Exactly solvable pieces for the SU(3) Heisenberg model on a six-coordinated tetragonal net, J = (1, 1, 1/2)

SU(3) spins, each with three colours, sit on an infinite six-coordinated tetragonal net. Its 3D cell has four sites (A1 to A4), and A3(1,1,0) is A3 shifted by (1,1,0) cells. Each cell's twelve bonds form three symmetry classes:
class 1, J₁ = 1: A1–A3(1,1,0), A2–A4(1,−1,0) (making dimers)
class 2, J₂ = 1: A1–A2, A1–A2(0,0,−1), A1–A4, A1–A4(0,0,−1), A2–A3, A2–A3(0,0,1), A3–A4, A3–A4(0,0,−1) (making one-dimensional strands)
class 3, J₃ = 1/2: A1–A3(0,1,0), A2–A4(1,0,0) (making dimers)
H = Σ J Pᵢⱼ counts each bond once, and Pᵢⱼ swaps two sites' colours. Bound the ground-state energy per site, e.

Decimal bounds are rounded outwards (lower ones down, upper ones up). Gaps and percentages come from the printed numbers.

Let pₖ be the mean of ⟨P⟩ over class k. The classes have 1/2, 2 and 1/2 bonds per site, so e = (1/2)p₁ + 2p₂ + (1/4)p₃. An operator inequality on a small piece, averaged over its symmetry copies, constrains p₁, p₂ and p₃ in any state. Minimizing e under such constraints gives a lower bound. A piece's sites are numbered as listed. The sum C of all swaps within a set equals Σ (column − row) over the boxes of its Young diagram, which has at most three rows, and subsets' diagrams combine by the Littlewood–Richardson rule. Diagrams are given by row lengths, in the order of the C terms.

Single bonds allow −1 ≤ p₁, p₂, p₃ ≤ 1, so e ≥ −11/4, with the optimum p = (−1, −1, −1).

Stars.
(a) On the five-arm star {A1, A2, A4, A2(0,0,−1), A4(0,0,−1), A3(1,1,0)}, P₁₂+P₁₃+P₁₄+P₁₅+P₁₆ = C(1…6) − C(2…6) has minimum −2, at [3,2,1] [3,2] (C = 0, 2) and [4,1,1] [4,1] (C = 3, 5), and next −1, for example at [2³] [2,2,1] (C = −3, −2). Its bonds 1–6 (class 1) and 1–2, 1–3, 1–4, 1–5 (class 2) give p₁ + 4p₂ ≥ −2, which the last optimum's −5 violates.
(b) On the six-arm star {A1, A2, A4, A2(0,0,−1), A3(0,1,0), A4(0,0,−1), A3(1,1,0)}, P₁₂+P₁₃+P₁₄+P₁₅+P₁₆+P₁₇ = C(1…7) − C(2…7) has minimum −2, at [3,3,1] [3,3] (C = 1, 3), [4,2,1] [4,2] (C = 3, 5) and [5,1,1] [5,1] (C = 7, 9), and next −1. Its bonds 1–7 (class 1), 1–2, 1–3, 1–4, 1–6 (class 2) and 1–5 (class 3) give p₁ + 4p₂ + p₃ ≥ −2, which the last optimum's −6 violates.
By (a) and (b), e = (1/4)(p₁ + 4p₂) + (1/4)(p₁ + 4p₂ + p₃) ≥ −1/2 − 1/2 = −1, now at p = (0, −1/2, 0).

Complete multipartite pieces.
(c) On the square {A1, A3, A2, A4} (opposite corners first), P₁₃+P₁₄+P₂₃+P₂₄ = C(1…4) − C(3,4) − C(1,2) has minimum −2, at [2,1,1] [2] [1,1] (C = −2, 1, −1) and [2,2] [2] [2] (C = 0, 1, 1), up to swapping like groups of sites, and next 0, for example at [2,1,1] [1,1] [1,1] (C = −2, −1, −1). Its four bonds of class 2 give 4p₂ ≥ −2, which the last optimum's −2 just meets.
They gain nothing, as p = (0, −1/2, 0) still satisfies the one inequality kept for these pieces.

Trial states give upper bounds.
A group of n sites, antisymmetrized in n colours, has P = −1 inside. Between groups of n and m sites with s colours in common, ⟨P⟩ = s/(nm).
Colour {A1, A3(1,1,0)} with 1,2, {A2, A4(1,−1,0)} with 1,3, {A1(0,1,0), A3(1,2,0)} with 1,3 and {A2(0,1,0), A4(1,0,0)} with 1,2, and repeat by (1,1,0), (1,−1,0) and (0,0,1). Then p₁ = −1, p₂ = 1/4 and p₃ = 1/4, so e ≤ 1/16 = 0.0625.
Colour {A1, A2(0,0,−1), A4(0,0,−1)} with 1,2,3, {A2, A3, A3(0,0,1)} with 1,2,3, {A4, A1(0,0,1), A2(0,0,1)} with 1,2,3 and {A4(0,0,1), A1(0,0,2), A3(0,0,2)} with 1,2,3, and repeat by (1,0,0), (0,1,1) and (0,1,−2). Then p₁ = 1/3, p₂ = (8 × (−1) + 16 × 1/3)/24 = −1/9 and p₃ = 1/3, so e ≤ 1/36 < 0.0278.
Random colours have e = 11/12, and the second state gains 8/9 on that.

Each row keeps the pieces above it, except in the last column. Gaps run from the exact fractions above to the 1/36 of the second state, relative to that gain.
pieces added | inequalities kept for these pieces (the strongest for each left side) | e ≥ | gap | e ≥ from these and single bonds
single bonds | 6 | −2.7500 | 313% | −2.7500
stars | 13 | −1.0000 | 116% | −1.0000
complete multipartite pieces | 1 | −1.0000 | 116% | −1.7500
The last column also rests on:
  for complete multipartite pieces, e = (1/2)p₁ + (1/4)p₃ + (1/2)(4p₂) ≥ −1/2 − 1/4 − 1 = −7/4
Of the inequalities kept in all rows together, eleven aren't printed above, as no bound in the table needs them.

So −1.0000 ≤ e ≤ 0.0278. The second state leaves slack 17/9 in (a) and 20/9 in (b). Multiplied by 1/4 and 1/4, that is 46% and 54% of the gap of 37/36. With e ≤ 1/36, the inequalities above force −0.500 ≤ p₂ ≤ 0.389.

With unweighted pieces alone, the bound depends on the number of colours as follows:
colours | inequalities that decide | e ≥
2 | p₁ + 4p₂ ≥ −1 (five-arm star); p₁ + 4p₂ + p₃ ≥ −1 (six-arm star) | −1/2
3 | p₁ + 4p₂ ≥ −2 (five-arm star); p₁ + 4p₂ + p₃ ≥ −2 (six-arm star) | −1
4 | p₁ + 4p₂ ≥ −3 (five-arm star); p₁ + 4p₂ + p₃ ≥ −3 (six-arm star) | −3/2
5 | p₁ + 4p₂ ≥ −4 (five-arm star); p₁ + 4p₂ + p₃ ≥ −4 (six-arm star) | −2
6 | p₁ ≥ −1 (bond); p₂ ≥ −1 (bond); p₁ + 4p₂ + p₃ ≥ −5 (six-arm star) | −5/2
8 | p₁ ≥ −1 (bond); p₂ ≥ −1 (bond); p₃ ≥ −1 (bond) | −11/4